Seven quantum particles joined as a network of 8 bonds: bounds from springs

Seven distinguishable particles of mass 1 move in the three-dimensional continuum at zero total momentum. They are bonded along 12, 15, 25, 37, 45, 46, 47, 67, and H = Σpᵢ²/2mᵢ + Σ_bonds v(r), with ħ = 1. Bound the ground-state energy E for v = −1/r and v = r.

Bounds are rounded outwards (lower ones down, upper ones up), and the constants in their formulas in the safe direction. Percentages come from the printed numbers.

If the kinetic energy is at least Σap², with each p conjugate to its bond, then E is at least the sum of the lowest levels e(a) of ap² + v. The naive split divides each particle's 1/2m equally among its bonds. Any springs kr²/2 on the bonds give a split that wastes nothing: if their ground state has ⟨r²⟩ = (3/2)D on a bond, then a = kD²/2 and p = Σₗ⟨rₗ·r⟩pₗ/⟨r²⟩ (optimized Hall–Post). In the tables D, a and e are rounded down in turn, and sums count each bond of a row. For k = 1 the normal modes' z = ω² solve (z − 3)²(z⁴ − 10z³ + 31z² − 30z + 7) = 0, and are 0.340, 1.15, 3, 3, 3.85, 4.66, so Σω = ΣD ≈ 9.240.
bonds | naive a | D | a
12 | 1/4 + 1/4 = 1/2 | 1.154700 | 0.666666
15, 25 | 1/4 + 1/6 = 5/12 | 1.115483 | 0.622151
37 | 1/2 + 1/6 = 2/3 | 1.328004 | 0.881797
45 | 1/6 + 1/6 = 1/3 | 1.212560 | 0.735150
46 | 1/6 + 1/4 = 5/12 | 1.115483 | 0.622151
47 | 1/6 + 1/6 = 1/3 | 1.076266 | 0.579174
67 | 1/4 + 1/6 = 5/12 | 1.121599 | 0.628992

For v = −1/r, scaling gives e(a) = −0.25/a. The best springs obey k ∝ 1/D^(3/2), solved by iteration (0.06 s) and rounded.
bond | naive e | e at k = 1 | tuned k | D | a | e
12 | −0.5000 | −0.3751 | 0.85 | 1.2379 | 0.6512 | −0.3840
15 (×2) | −0.6000 | −0.4019 | 0.91 | 1.1826 | 0.6363 | −0.3929
37 | −0.3750 | −0.2836 | 0.41 | 2.0152 | 0.8325 | −0.3004
45 | −0.7500 | −0.3401 | 0.69 | 1.4247 | 0.7002 | −0.3571
46 | −0.6000 | −0.4019 | 0.95 | 1.1495 | 0.6276 | −0.3984
47 | −0.7500 | −0.4317 | 1 | 1.1115 | 0.6177 | −0.4048
67 | −0.6000 | −0.3975 | 0.93 | 1.1678 | 0.6341 | −0.3943
Summing over bonds gives E ≥ −4.7750 (naive), −3.0337 (k = 1) and −3.0248 (tuned k). Parabolas α + 0.0466 kr²/2 that touch v lie above it, so envelope theory gives Σα + (3/2)Σω ≤ −4.0327 + 12.4557 × √0.0466, and E ≤ −1.3438. A Gaussian with variances sD has ⟨H⟩ ≤ 3.1140/s − 5.6542/√s, so E ≤ −2.5666 at s = 1.21. Write it as exp(−ρ²/4s). Any function of this hyperradius ρ sees at most −0.69200∇² − 22.972/ρ in 18 dimensions, the operator that reproduces those terms, so E ≤ −2.6387.
Thus −3.0248 ≤ E ≤ −2.6387. Relative to the best upper bound, the three splits fall short by 81%, 15% and 15%, and the envelope misses by 49%. Tuning the springs closes 2% of the gap left at k = 1.

For v = r, scaling gives e(a) ≥ 2.3381 a^(1/3). The best springs obey k ∝ 1/√D, solved by iteration (0.06 s) and rounded.
bond | naive e | e at k = 1 | tuned k | D | a | e
12 | 1.855 | 2.04251 | 0.96 | 1.174440 | 0.662068 | 2.03781
15 (×2) | 1.746 | 1.99600 | 0.98 | 1.130024 | 0.625707 | 1.99980
37 | 2.042 | 2.24208 | 0.88 | 1.410449 | 0.875321 | 2.23658
45 | 1.621 | 2.11019 | 0.93 | 1.251734 | 0.728579 | 2.10388
46 | 1.746 | 1.99600 | 0.98 | 1.126393 | 0.621692 | 1.99551
47 | 1.621 | 1.94894 | 1 | 1.084063 | 0.587596 | 1.95834
67 | 1.746 | 2.00329 | 0.98 | 1.133281 | 0.629319 | 2.00364
Summing over bonds gives E ≥ 14.123 (naive), 16.33501 (k = 1) and 16.33536 (tuned k). Parabolas α + 0.723 kr²/2 that touch v lie above it, so envelope theory gives Σα + (3/2)Σω ≤ 5.765 + 13.570 × √0.723, and E ≤ 17.304. A Gaussian with variances sD has ⟨H⟩ ≤ 3.3924/s + 13.857 √s, so E ≤ 16.383 at s = 0.621. Functions of its hyperradius see at most −0.75387∇² + 3.3118 ρ in 18 dimensions, so E ≤ 16.373.
Thus 16.33536 ≤ E ≤ 16.373. Relative to the best upper bound, the three splits fall short by 14%, 0.23% and 0.23%, and the envelope misses by 5.7%. Tuning the springs closes under 1% of the gap left at k = 1.